Flux 0 or π in the Hubbard model on the zigzag ladder

Spin-½ electrons move on an infinite one-dimensional lattice. The bonds are of two types:
  α (first neighbours): j–(j+1), with t = 1
  β (second neighbours): j–(j+2), with t = 0.8
Each site has four bonds.

  H = −Σ_bonds t T_ij + Σ_sites U d_i,

with T_ij = Σ_σ (c†_iσ c_jσ + h.c.), n_i = n_i↑ + n_i↓ and d_i = n_i↑ n_i↓. Here U = 1. In a second model t has the opposite sign on j–(j+2), in every cell. Which has the lower ground-state energy per site e, at n = 1/3, 1/2, 1, 4/3 and 3/2 electrons per site?

Bounds are rounded outwards (lower ones down, upper ones up). Gaps come from the printed numbers.

Only the product of signs around a ring matters. The mean diagonal element of the k-th power of the matrix −t_ij sums closed walks of k steps. For k = 2 to 5 it is 3.28, −4.8, 23.8176 and −62.72 in the first model, and 3.28, 4.8, 23.8176 and 62.72 in the second, so rings of three sites tell them apart.

Lower bounds come from Anderson's argument. In a symmetry-averaged state equivalent terms have equal means, so one cell of H − μ Σ n_i has the same mean as any cluster operator h with the same total coefficient for each type of term. That mean is at least the lowest level of h over all particle numbers. In the second model the symmetries may change signs of c, so within a type a hopping on a reversed bond counts with a minus sign. The coefficients are optimized on the sites 0 1 2 3, and then on 0 1 2 3 4 5 6 7, there with T_ij and S_i·S_j allowed on further pairs (S_i the spin at i), in 9 s a point. Upper bounds are from matrix-product states of bond dimension up to 56. The gap between the two is given relative to the energy that the upper bound gains over uncorrelated sites, filled at random so as to minimize just the on-site terms.

For the first model at n = 1, with sites numbered from 1 as listed, the coefficients on four sites, at μ = 0.82, round to
  h = −0.79(T_12 + T_34)/2 − 0.21 T_23 − 0.8(T_13 + T_24)/2 + 0.37(d_1 + d_4)/2 + 0.63(d_2 + d_3)/2 − 0.24(n_1 + n_4)/2 − 0.58(n_2 + n_3)/2.
With 0, 1, 2, … electrons the lowest levels are about 0.00, −1.13, −2.19, −2.273, −2.273, −2.250, −2.08, −1.38, −0.64. The proved minimum gives e ≥ −2.2734 + 0.82 ≥ −1.454. A separate certificate, not shown, has less rounded coefficients, and its own minimum over all particle numbers gives −1.452.

For the second, the coefficients on four sites, at μ = 0.11, round to
  h = −0.79(T_12 + T_34)/2 − 0.21 T_23 + 0.8(T_13 + T_24)/2 + 0.37(d_1 + d_4)/2 + 0.63(d_2 + d_3)/2 − 0.1(n_1 + n_4)/2 − 0.01(n_2 + n_3)/2.
The levels are about 0.00, −0.73, −1.40, −1.556, −1.562, −1.545, −1.44, −0.37, 0.78. The proved minimum gives e ≥ −1.5620 + 0.11 = −1.452.

The table's other lower bounds, including all those on 8 sites, come from separate certificates that are not shown. Unless stated otherwise, what follows uses the better lower bound in each row.
n | model | lower bound, 4 sites | lower bound, 8 sites | upper bound | uncorrelated sites | gap
1/3 | first | −1.181 | −1.097 | −1.052 | 0 | 4.3%
1/3 | second | −0.638 | −0.620 | −0.592 | 0 | 4.7%
1/2 | first | −1.743 | −1.433 | −1.351 | 0 | 6.1%
1/2 | second | −0.934 | −0.898 | −0.826 | 0 | 8.7%
1 | first | −1.452 | −1.272 | −1.168 | 0 | 8.9%
1 | second | −1.452 | −1.272 | −1.168 | 0 | 8.9%
4/3 | first | −0.865 | −0.737 | −0.671 | 0.333 | 6.6%
4/3 | second | −1.352 | −1.170 | −1.107 | 0.333 | 4.4%
3/2 | first | −0.434 | −0.397 | −0.326 | 0.500 | 8.6%
3/2 | second | −1.243 | −0.933 | −0.851 | 0.500 | 6.1%

The second energy minus the first lies, at
  n = 1/3: between −0.620 + 1.052 = 0.432 and −0.592 + 1.097 = 0.505, so the first model is lower.
  n = 1/2: between −0.898 + 1.351 = 0.453 and −0.826 + 1.433 = 0.607, so the first model is lower.
  n = 1: between −1.272 + 1.168 = −0.104 and −1.168 + 1.272 = 0.104, so these bounds do not decide. The energies are in fact equal: up to signs of c the second model reverses every t, and so does particle–hole conjugation.
  n = 4/3: between −1.170 + 0.671 = −0.499 and −1.107 + 0.737 = −0.37, so the second model is lower.
  n = 3/2: between −0.933 + 0.326 = −0.607 and −0.851 + 0.397 = −0.454, so the second model is lower.
The 4-site bounds already decide n = 1/3, 1/2, 4/3 and 3/2. By continuity the two energies cross between n = 1/2 and 4/3.